Choosing operators to bound an observable: 7 electrons in 5 orbitals of MnS at 2.80 Å

MnS, with its nuclei 2.80 Å apart along z. We keep 7 electrons in 5 atom-centred combinations of ROHF/def2-TZVP orbitals of the doublet, and freeze the other 34. They are 1 = s(Mn), 2 = p(S→Mn), 3 = px(S), 4 = py(S), 5 = dz²(Mn).

Let a_p and b_p remove an up and a down electron from orbital p, and E_pq = a_p†a_q + b_p†b_q. Then H = Σ h_pq E_pq + ½ Σ (pq|rs) (E_pq E_rs − δ_qr E_ps) is defined by these rounded integrals, with h_pq = h_qp and (pq|rs) = (qp|rs) = (rs|pq). Any others are set to zero. That can drop small repulsion integrals. With that and the rounding, this H is only a model of the active space. Energies are in millihartree.
h11 = −1628, h22 = −2334, h33 = −2214, h44 = −2214, h55 = −2054, h12 = −98, h15 = −78, h25 = −29
(11|11) = 290, (11|22) = 199, (11|33) = 182, (11|44) = 182, (11|55) = 372, (22|22) = 483, (22|33) = 410, (22|44) = 410, (22|55) = 211, (33|33) = 440, (33|44) = 393, (33|55) = 188, (44|44) = 440, (44|55) = 188, (55|55) = 853
(12|12) = 7, (13|13) = 3, (14|14) = 3, (15|15) = 15, (23|23) = 27, (24|24) = 27, (34|34) = 24
(11|12) = 10, (11|15) = 13, (11|25) = −3, (22|12) = 5, (22|15) = 9, (22|25) = 6, (33|15) = 5, (33|25) = 4, (44|15) = 5, (44|25) = 4, (55|12) = 12, (55|15) = 65, (55|25) = −19
(15|25) = −2

E₀ is the lowest energy of this finite-basis H for 7 electrons with total spin 1/2. ⟨H⟩ is linear in the moments γ_pq = ⟨E_pq⟩ and Γ(pq|rs) = ⟨E_pq E_rs⟩ − δ_qr γ_ps, the spin-free one- and two-electron reduced density matrices (RDMs). As H is real, we can take the state to be real, with γ_pq = γ_qp and Γ(pq|rs) = Γ(rs|pq) = Γ(qp|sr). Minimizing ⟨H⟩ over all values of the moments that meet a chosen set of necessary conditions is a semidefinite program, and gives a lower bound (the variational 2-RDM method, or bootstrap).

Our operators are the excitations E_pq, the triplet excitations M_pq = √6 b_p†a_q, the singlet pairs S_pq = b_q a_p + b_p a_q, the triplet pairs T_pq = √6 a_q a_p, the hole pairs S† and T†, and c_p = √2 a_p and c†. The square roots only clear fractions. Averaging a state over all directions of its spin leaves γ and Γ unchanged, so we always do so, for trial states too. Then γ and Γ determine the averages of our operators' products. Normal ordering gives
⟨E_pq†E_rs⟩ = δ_pr γ_qs + Γ(qp|rs)
⟨T_pq†T_rs⟩ = Γ(pr|qs) − Γ(ps|qr)
For holes, add 2δ_pq w_rs + 2δ_rs w_pq − δ_ps w_rq − δ_rq w_ps to each Γ(pq|rs), where w = δ − γ.

The N-representability conditions that we impose are:
- Sum rules, two for the number of electrons and one for the total spin: Σ γ_pp = 7, Σ_r Γ(pq|rr) = 6γ_pq and Σ Γ(pq|qp) = −12.
- Box bounds: 0 ≤ γ_pp ≤ 2, 0 ≤ Γ(pp|qq) ≤ 4, and any other γ is within ±1 and Γ within ±2.
- ⟨A†A⟩ ≥ 0 for each single operator A above.
- The square O†O has ⟨O†O⟩ ≥ 0 for every real combination O of the operators in a chosen basis, so that their moment matrix ⟨A†B⟩ is positive semidefinite. It has a block for each type of operator, and the constant 1 counts as type E. Complete blocks give the P (S, T), Q (S†, T†) and G (E, M) conditions.

This H is small enough to diagonalize, so we do that first. To make a trial state, we take the main kets of the exact lowest state, and optimize and round their amplitudes. This trial state, which we don't normalize, gives an upper bound. In its kets, pq creates the singlet pair a_p†b_q† + a_q†b_p†, pp creates a_p†b_p†, and a lone p creates a_p†.
ψ = 20|12 33 44 5⟩ + 16|11 33 44 5⟩ + 8|22 33 44 5⟩ − 3|11 22 33 5⟩ − 3|11 22 44 5⟩ + 3|15 33 44 2⟩
Its energy is U ≈ −8725.688, and its correlation energy, counted from the determinant of its most occupied natural orbitals, is 25. The orbitals hold 1.20, 0.83, 1.98, 1.98 and 1.00 electrons, each rounded separately. By the gap we mean U minus the lower bound, and by a gain or loss a rise or fall of the lower bound. We also solve with complete blocks beforehand, and use that bound and E₀ to judge our progress and decide when to stop.

We want to bound X = γ22 − Γ(22|22) in the lowest state with this number and spin. It is the probability that orbital 2 holds exactly one electron, and is 0.67 in ψ. That lowest state has ⟨H⟩ ≤ U, so we add that to the conditions, and find the least and the greatest X that they allow. We start from 40 operators, add 8 by a greedy search for the energy's bound, and drop 14 that add little to it. That gives this basis:
Block E: 1, E11, E22, E52, E55
Block M: all but M13, M14, M23, M24, M32, M34, M42, M43, M53 and M54
Block S†: all but S34†, S35† and S45†
Block T†: T15†, T25†

We first find the interval that complete blocks allow, so that we can stop if ours gets nearly as narrow. At each step we look for single operators or groups of up to three that would rule out the solution at either end, and shortlist them by cheap estimates that use ψ. We try each candidate by solving for both ends again, and keep the one that narrows the interval most per operator. Those that we show or work through are picked afterwards: the winner, the best for each end and for the energy, and a sample that favours the better ones. We give each with the lowest eigenvalue that its block would have at each end's solution, and with what it would gain for the energy's own lower bound. The ends are rounded outwards, and their rises and falls follow from the rounded ends. Choices are made before rounding, and ties or very near ties are broken arbitrarily. Gains, losses and computed bounds follow from the rounded gaps, so a very small gain or loss shows as zero. Moments, matrix entries, weights and other diagnostics are each rounded from unrounded values, so they can disagree in the last digits, or show as zero when small. Numbers are computed in floating point unless they are called proved. Proved bounds are also rounded outwards, and the proof rounds U up. By the minimizer we mean the optimal moments, taken near their analytic centre if they aren't unique.

Step 1. Now 0.039 ≤ X ≤ 1.000, and the gap is 42.9. We try 21 candidates, and show 9.
The solution with the least X has Γ(25|52) = −1.026 (−0.24 in ψ; coefficient 0 in ⟨H⟩), γ11 = 1.341, γ25 = 0.159, γ55 = 1.079, Γ(11|11) = 0.70 and Γ(11|25) = 0.023. For O = E25 + 0.5 E11 − 0.7,
⟨O†O⟩ = [γ55 + Γ(25|52)] + 0.25[γ11 + Γ(11|11)] + 0.49 + Γ(11|25) − 1.4γ25 − 0.7γ11 = 0.053 + 0.510 + 0.490 + 0.023 − 0.223 − 0.939 = −0.086, against 0.84 in ψ.
add | eigenvalue at the least X | at the greatest | rise of the least X | fall of the greatest | gain for the energy
E15 | −0.15 | −0.0086 | 0.046 | 0.000 | 0.7
E21 | −0.023 | −0.32 | 0.007 | 0.038 | 9.0
E25 | −0.069 | −0.020 | 0.010 | 0.000 | 0.1
E51 | −0.34 | −0.14 | 0.100 | 0.000 | 4.5
M14 | −0.0027 | 0.0086 | 0.000 | 0.000 | 0.0
M42 | −0.028 | −0.28 | 0.000 | 0.000 | 0.0
S12, S22 | 1.2 | −0.66 | 0.000 | 0.028 | 0.0
T12† | −0.30 | 0.064 | 0.019 | 0.000 | 0.4
T13†, T35† | −0.41 | −0.27 | 0.000 | 0.000 | 0.0
We keep E51, which moves an electron from s(Mn) to dz²(Mn).

Step 2. Now 0.139 ≤ X ≤ 1.000, and the gap is 38.4. We try 19 candidates, and show 10.
The solution with the least X has γ22 = 1.67 (0.83 in ψ). For A = T12† and B = T15†,
⟨A†A⟩ = 6 − 3γ11 − 3γ22 + Γ(11|22) − Γ(12|21) = 0
⟨A†B⟩ = −3γ25 + Γ(11|25) − Γ(12|51) = −0.79, ⟨B†B⟩ = 6 − 3γ11 − 3γ55 + Γ(11|55) − Γ(15|51) = 0.79
So O = A + 0.6B has ⟨O†O⟩ = −0.66, against 0.51 in ψ.
add | at the least | at the greatest | rise | fall | energy
E21 | −0.034 | −0.45 | 0.036 | 0.063 | 10.5
E25 | −0.12 | −0.0040 | 0.036 | 0.000 | 1.6
M13 | 0 | −0.000003 | 0.000 | 0.000 | 0.0
M32 | 0 | −0.15 | 0.000 | 0.000 | 0.0
M42 | 0 | −0.15 | 0.000 | 0.000 | 0.0
S11, S12, S22 | 0.47 | −1.0 | 0.000 | 0.053 | 1.3
S12, S22 | 1.0 | −0.82 | 0.000 | 0.052 | 0.0
S35† | −0.0053 | −0.022 | 0.000 | 0.000 | 0.0
T12† | −0.49 | −0.0023 | 0.034 | 0.000 | 1.1
T14†, T24† | −0.038 | −0.31 | 0.000 | 0.000 | 0.0
We keep E21, which moves an electron from s(Mn) to p(S→Mn).

Step 3. Now 0.175 ≤ X ≤ 0.937, and the gap is 27.86. We try 22 candidates, and show 7.
The solution with the greatest X has Γ(11|22) = 1.052 (0.74 in ψ), Γ(11|11) = 0.294 (0.53 in ψ), γ11 = 1.137, γ12 = 0.509, γ22 = 0.937, Γ(11|12) = 0.390, Γ(12|21) = 0.37, Γ(12|22) = 0.217 and Γ(22|22) = 0. For O = E11 − E22 − 0.5 E12,
⟨O†O⟩ = [γ11 + Γ(11|11)] + [γ22 + Γ(22|22)] + 0.25[γ22 + Γ(12|21)] − 2Γ(11|22) − [γ12 + Γ(11|12)] + Γ(12|22) = 1.431 + 0.937 + 0.327 − 2.104 − 0.899 + 0.217 = −0.091, against 0.45 in ψ.
add | at the least | at the greatest | rise | fall | energy
E12 | −0.054 | −0.11 | 0.150 | 0.095 | 16.30
E12, E15, E25 | −0.23 | −0.14 | 0.210 | 0.102 | 19.41
E12, E25, E44 | −0.20 | −0.13 | 0.160 | 0.096 | 17.16
E15 | −0.0021 | −0.0084 | 0.003 | 0.001 | 0.16
M24 | 0 | −0.0013 | 0.000 | 0.000 | 0.01
S11, S12, S22 | 0.35 | −0.15 | 0.000 | 0.019 | 0.17
S45† | −0.0087 | −0.071 | 0.000 | 0.000 | 0.00
We keep E12, which moves an electron from p(S→Mn) to s(Mn).

Step 4. Now 0.325 ≤ X ≤ 0.842, and the gap is 11.56. We try 9 candidates, and show 4.
The solution with the least X has γ22 = 1.53 (0.83 in ψ) and γ25 = 0.22 (0.00 in ψ; coefficient −58 in ⟨H⟩, counting every term with this moment). For A = T12† and B = T15†,
⟨A†A⟩ = 6 − 3γ11 − 3γ22 + Γ(11|22) − Γ(12|21) = 0
⟨A†B⟩ = −3γ25 + Γ(11|25) − Γ(12|51) = −0.66, ⟨B†B⟩ = 6 − 3γ11 − 3γ55 + Γ(11|55) − Γ(15|51) = 0.90
So O = A + 0.5B has ⟨O†O⟩ = −0.44, against 0.36 in ψ.
add | at the least | at the greatest | rise | fall | energy
E15, E25 | −0.17 | −0.015 | 0.060 | 0.007 | 3.11
E25 | −0.014 | −0.0023 | 0.010 | 0.001 | 0.86
S45† | −0.000004 | −0.059 | 0.000 | 0.000 | 0.00
T12† | −0.43 | −0.073 | 0.087 | 0.003 | 3.34
We keep T12†, which puts a triplet pair into s(Mn) and p(S→Mn).

Step 5. Now 0.412 ≤ X ≤ 0.839, and the gap is 8.22. We try 12 candidates, and show 4.
The solution with the least X has γ22 = 1.44 (0.83 in ψ) and Γ(12|33) = 0.93 (1.71 in ψ; coefficient 0 in ⟨H⟩). For A = T23†, B = T13† and C = T35†,
⟨A†A⟩ = 6 − 3γ22 − 3γ33 + Γ(22|33) − Γ(23|32) = 0.209
⟨A†B⟩ = −3γ12 + Γ(12|33) − Γ(13|32) = −0.332, ⟨B†B⟩ = 6 − 3γ11 − 3γ33 + Γ(11|33) − Γ(13|31) = 0.44
⟨A†C⟩ = 3γ25 + Γ(23|35) − Γ(25|33) = 0.01, ⟨B†C⟩ = 3γ15 + Γ(13|35) − Γ(15|33) = −0.06, ⟨C†C⟩ = 6 − 3γ33 − 3γ55 + Γ(33|55) − Γ(35|53) = 0.10
So O = A + 0.7B + 0.3C has ⟨O†O⟩ = −0.050, against 0.0023 in ψ.
add | at the least | at the greatest | rise | fall | energy
E15 | −0.0052 | −0.0010 | 0.006 | 0.002 | 0.28
E25 | −0.018 | −0.0041 | 0.006 | 0.001 | 0.14
E32, E35 | 0 | −0.049 | 0.000 | 0.000 | 0.00
T13†, T23†, T35† | −0.034 | 0 | 0.000 | 0.000 | 0.00
We keep E15, which moves an electron from dz²(Mn) to s(Mn).

We have added 5 operators. We stop here, because little is left to gain in this way. A greedy search for the energy's bound, in which we allow larger groups, would have added the same ones.
basis | least X | greatest X | energy's gap
chosen for X | 0.41 | 0.84 | 7.94
complete | 0.44 | 0.84 | 7.16

For a proof, we bound H + fX from below with our basis, where 1/|f| is about the multiplier of the energy condition at each end. The certificates, rounded to rational numbers and verified in exact arithmetic, prove that in every state with this number and spin:
⟨H⟩ + 51X ≥ −8704.4, so ⟨H⟩ ≤ −8725.6 gives X ≥ 0.41.
⟨H⟩ − 120X ≥ −8826.2, so ⟨H⟩ ≤ −8725.6 gives X ≤ 0.84.
So we have proved 0.41 ≤ X ≤ 0.84 in the lowest state of this H with this number and spin. The exact state from our earlier diagonalization has X ≈ 0.69.